Weighted clusters for the spin-1/2 XXZ model in a field on a partly triangle-decorated Shastry–Sutherland lattice, J = (1, 0.8, 0.8, 0.3), Δ = 3, h = 2.5

Spins 1/2 sit on the infinite Shastry–Sutherland lattice with an extra site joined to both ends of each bond of one kind. Its 2D cell has twelve sites (A1 to A4, B1 to B8), and A2(0,1) is A2 shifted by (0,1) cells. Each cell's 26 bonds form four symmetry classes:
class 1, J₁ = 1: A1–A2, A1–A2(0,1), A1–A4, A1–A4(−1,0), A2–A3, A2–A3(−1,0), A3–A4, A3–A4(0,−1) (original bonds, making a connected net)
class 2, J₂ = 0.8: A1–B3(−1,0), A1–B8(0,1), A2–B1, A2–B4, A3–B2, A3–B5, A4–B6, A4–B7 (making three-site paths)
class 3, J₃ = 0.8: A1–B1, A1–B6, A2–B2(−1,0), A2–B8, A3–B4, A3–B7, A4–B3, A4–B5(0,1) (making three-site paths)
class 4, J₄ = 0.3: A1–A3(−1,1), A2–A4 (original bonds, making dimers)
H = Σ J (SˣᵢSˣⱼ + SʸᵢSʸⱼ + Δ SᶻᵢSᶻⱼ) − h Σ Sᶻᵢ counts each bond once, with Δ = 3, h = 2.5 and ħ = 1. Bound the ground-state energy per site, e.

Bounds are rounded outwards (lower ones down, upper ones up), and the levels in the term-by-term sum down. Gaps and percentages come from the printed numbers.

Let t₁, t₂, t₃, t₄ be the means of ⟨SˣSˣ + SʸSʸ⟩ over each class, z₁, z₂, z₃, z₄ those of ⟨SᶻSᶻ⟩ over each class and m(A), m(B) those of ⟨Sᶻ⟩ over each letter's sites. Then e = (2/3)t₁ + (8/15)t₂ + (8/15)t₃ + 0.05 t₄ + 2z₁ + 1.6 z₂ + 1.6 z₃ + 0.15 z₄ − (5/6)m(A) − (5/3)m(B). Let each bond take the field (1/3)|J| from an A site and 1.5625 |J| from a B site. One bond splits by its total Sᶻ, with levels −1.25, −0.25, 5/12, 13/12 in class 1; −0.6 ± √(0.4² + (59/120)²), −19/120, 163/120 in classes 2 and 3; −0.375, −0.075, 0.125, 0.325 in class 4. Term by term, e ≥ −(2/3) × 1.25 − (4/3) × 1.2339 − (1/6) × 0.375 > −2.5411.

Any state bounds e from above. These repeat a unit along the given cell vectors, perhaps with commuting or disjoint gates on top, so that interval arithmetic can evaluate them on the infinite lattice.
optimized unit | repeated by | e ≤
twelve unentangled spins | (1,0) (0,1) | −1.2958
twelve spins with 26 commuting gates exp(−iθSᶻSᶻ), one a bond, in local axes | (1,0) (0,1) | −1.3269
one 12-site cluster | (1,0) (0,1) | −1.3183
one 12-site cluster joined by one 4-site gate | (1,0) (0,1) | −1.3275

For Anderson's cluster bound, spread one cell's total couplings, 8 for t₁, 6.4 for t₂, 6.4 for t₃, 0.6 for t₄, 24 for z₁, 19.2 for z₂, 19.2 for z₃, 1.8 for z₄, −10 for m(A) and −20 for m(B), over the matching terms in a cluster, to make an operator W. Averaged over its symmetry copies, ⟨W⟩ = 12e in the ground state, so e ≥ λ/12 for its lowest eigenvalue λ. The weights can be tuned, and other terms added with weights that cancel over equivalent places, since neither changes that average. These are six of 50 clusters tried with tuned weights, each the best trade-off of bound and simplicity in its size range, except V, picked as a weaker contrast:
I, B1 with its two neighbours and three further sites: B1, A2, A1, A4, B6, A4(−1,0)
II, A1 with seven of its nine neighbours: A1, A3(−1,1), A2(0,1), A4(−1,0), B3(−1,0), B8(0,1), A2, A4
III, A1 with its nine neighbours: A1, A3(−1,1), A2(0,1), A4(−1,0), B3(−1,0), B8(0,1), A2, A4, B1, B6
IV, A1 with its nine neighbours and two further sites: A1, A3(−1,1), A2(0,1), A4(−1,0), B3(−1,0), B8(0,1), A2, A4, B1, B6, A3(−1,0), A3(0,1)
V, a class-4 bond with ten of its 14 neighbours: A1, A3(−1,1), A2(0,1), A4(−1,0), B3(−1,0), B8(0,1), B2(−1,1), B5(−1,1), A2, A4, A2(−1,1), A4(−1,1)
VI, A1 with its nine neighbours and four further sites: A1, A3(−1,1), A2(0,1), A4(−1,0), B3(−1,0), B8(0,1), A2, A4, B1, B6, A3(−1,0), A3(0,1), B4(0,1), B7(−1,0)

The table has certified lower bounds on e, with the number of free weights in brackets. The gap is from a row's best bound to the best trial state's energy, relative to that energy's magnitude, 1.3275.
cluster | sites | bonds by class | equal weights | tuned weights | added pair terms | added three-site terms | gap | seconds
I | 6 | 3+2+2+1 | −1.5528 | −1.3845 (12) | −1.3845 (14) | −1.3845 (32) | 4.3% | 0.2
II | 8 | 6+2+2+2 | −1.8750 | −1.3630 (9) | none free | −1.3602 (16) | 2.5% | 0.5
III | 10 | 6+4+4+2 | −1.5045 | −1.3429 (14) | −1.3428 (16) | −1.3335 (35) | 0.45% | 2
IV | 12 | 10+4+4+2 | −1.7079 | −1.3413 (19) | −1.3395 (31) | −1.3305 (110) | 0.23% | 33
V | 12 | 8+4+4+3 | −1.6809 | −1.3491 (6) | none free | −1.3477 (9) | 1.5% | 3
VI | 14 | 10+6+6+2 | −1.5106 | −1.3399 (24) | −1.3383 (44) | not run | 0.81% | 26
On IV, tuned weights close 96% of the gap from −1.7079, added pair terms 0.47% and added three-site terms 2.4%. The 10 sites of III beat the 12 of V by 0.0142.

Number the sites of V from 1 to 12. Each row's terms share its weight evenly.
for | terms | equal weight | mean in a ground state of that W | tuned weight
t₁ | 1–3, 1–4, 2–3, 2–4 | 4 | 0.004 | 5.65
t₁ | 1–9, 1–10, 2–11, 2–12 | 4 | −0.153 | 2.35
t₂ | 1–5, 1–6, 2–7, 2–8 | 6.4 | −0.078 | 6.4
t₃ | 3–6, 3–7, 4–5, 4–8 | 6.4 | −0.125 | 6.4
t₄ | 1–2 | 0.2 | −0.002 | 0.42
t₄ | 9–10, 11–12 | 0.4 | 0.026 | 0.18
z₁ | 1–3, 1–4, 2–3, 2–4 | 12 | 0.203 | 13.12
z₁ | 1–9, 1–10, 2–11, 2–12 | 12 | −0.230 | 10.88
z₂ | 1–5, 1–6, 2–7, 2–8 | 19.2 | −0.214 | 19.2
z₃ | 3–6, 3–7, 4–5, 4–8 | 19.2 | −0.238 | 19.2
z₄ | 1–2 | 0.6 | 0.190 | −2.95
z₄ | 9–10, 11–12 | 1.2 | 0.224 | 4.75
m(A) | 1, 2 | −2.5 | −0.436 | −4.87
m(A) | 3, 4 | −2.5 | −0.466 | −4.97
m(A) | 9, 10, 11, 12 | −5 | 0.474 | −0.16
m(B) | 5, 6, 7, 8 | −20 | 0.477 | −20
Equal weights let z₁ be −0.230 on 1–9 but 0.203 on the equivalent 1–3. Tuning gives these two terms the weights 2.7 and 3.3, and both means become −0.223 in a mixture of the tuned W's lowest states. For total Sᶻ = 2, 3, 4, 5, 6, W's lowest levels are −16.1892, −16.1008, −16.1917, −6.6358, 1.0500, and no other sector goes below the least of them. With these rounded weights, interval Cholesky factorization proves W ≥ −16.1918, so e ≥ −1.3494. The table's −1.3491 comes from a separate certificate, with the weights tuned to seven decimals.

The best lower bound is the table's entry for IV with added three-site terms, whose certificate isn't printed. So −1.3305 ≤ e ≤ −1.3275, which is 0.0317 to 0.0347 below the unentangled state's −1.2958.
uncertified mean | optimum of cluster IV | best trial state | difference × coefficient in e
t₁ | −0.0730 | −0.0573 | 0.0105
t₂ | −0.0221 | −0.0215 | 0.0003
t₃ | −0.0222 | −0.0216 | 0.0003
t₄ | 0.0165 | 0.0063 | −0.0005
z₁ | −0.2318 | −0.2358 | −0.0080
z₂ | 0.0010 | 0.0011 | 0.0002
z₃ | 0.0010 | 0.0011 | 0.0002
z₄ | 0.2267 | 0.2326 | 0.0009
m(A) | 0.0042 | 0.0043 | −0.0001
m(B) | 0.4975 | 0.4979 | −0.0007
The last column adds up to 0.0031, which differs from cluster IV's gap of 0.0030 owing to rounding.

Retuning cluster IV, without added terms, at other values of h gives these bounds, beside some of its uncertified means:
h | e ≥ | m(A) | m(B)
1 | −0.8592 | −0.04 | 0.49
1.5 | −1.0176 | −0.02 | 0.49
2 | −1.1787 | −0.02 | 0.49
3 | −1.5050 | −0.01 | 0.50
3.5 | −1.6695 | −0.004 | 0.50
4.5 | −2.0000 | 0.001 | 0.50
Used as a trial state at another h, the original ground state has energy e + (−(1/3)m(A) − (2/3)m(B))(h − 2.5), which can't be below that row's bound. Since e ≤ −1.3275, h = 4.5 gives (1/3)m(A) + (2/3)m(B) ≤ (−2.0000 + 1.3275)/(−2) ≤ 0.337 and h = 1 gives (1/3)m(A) + (2/3)m(B) ≥ (−0.8592 + 1.3275)/1.5 ≥ 0.312.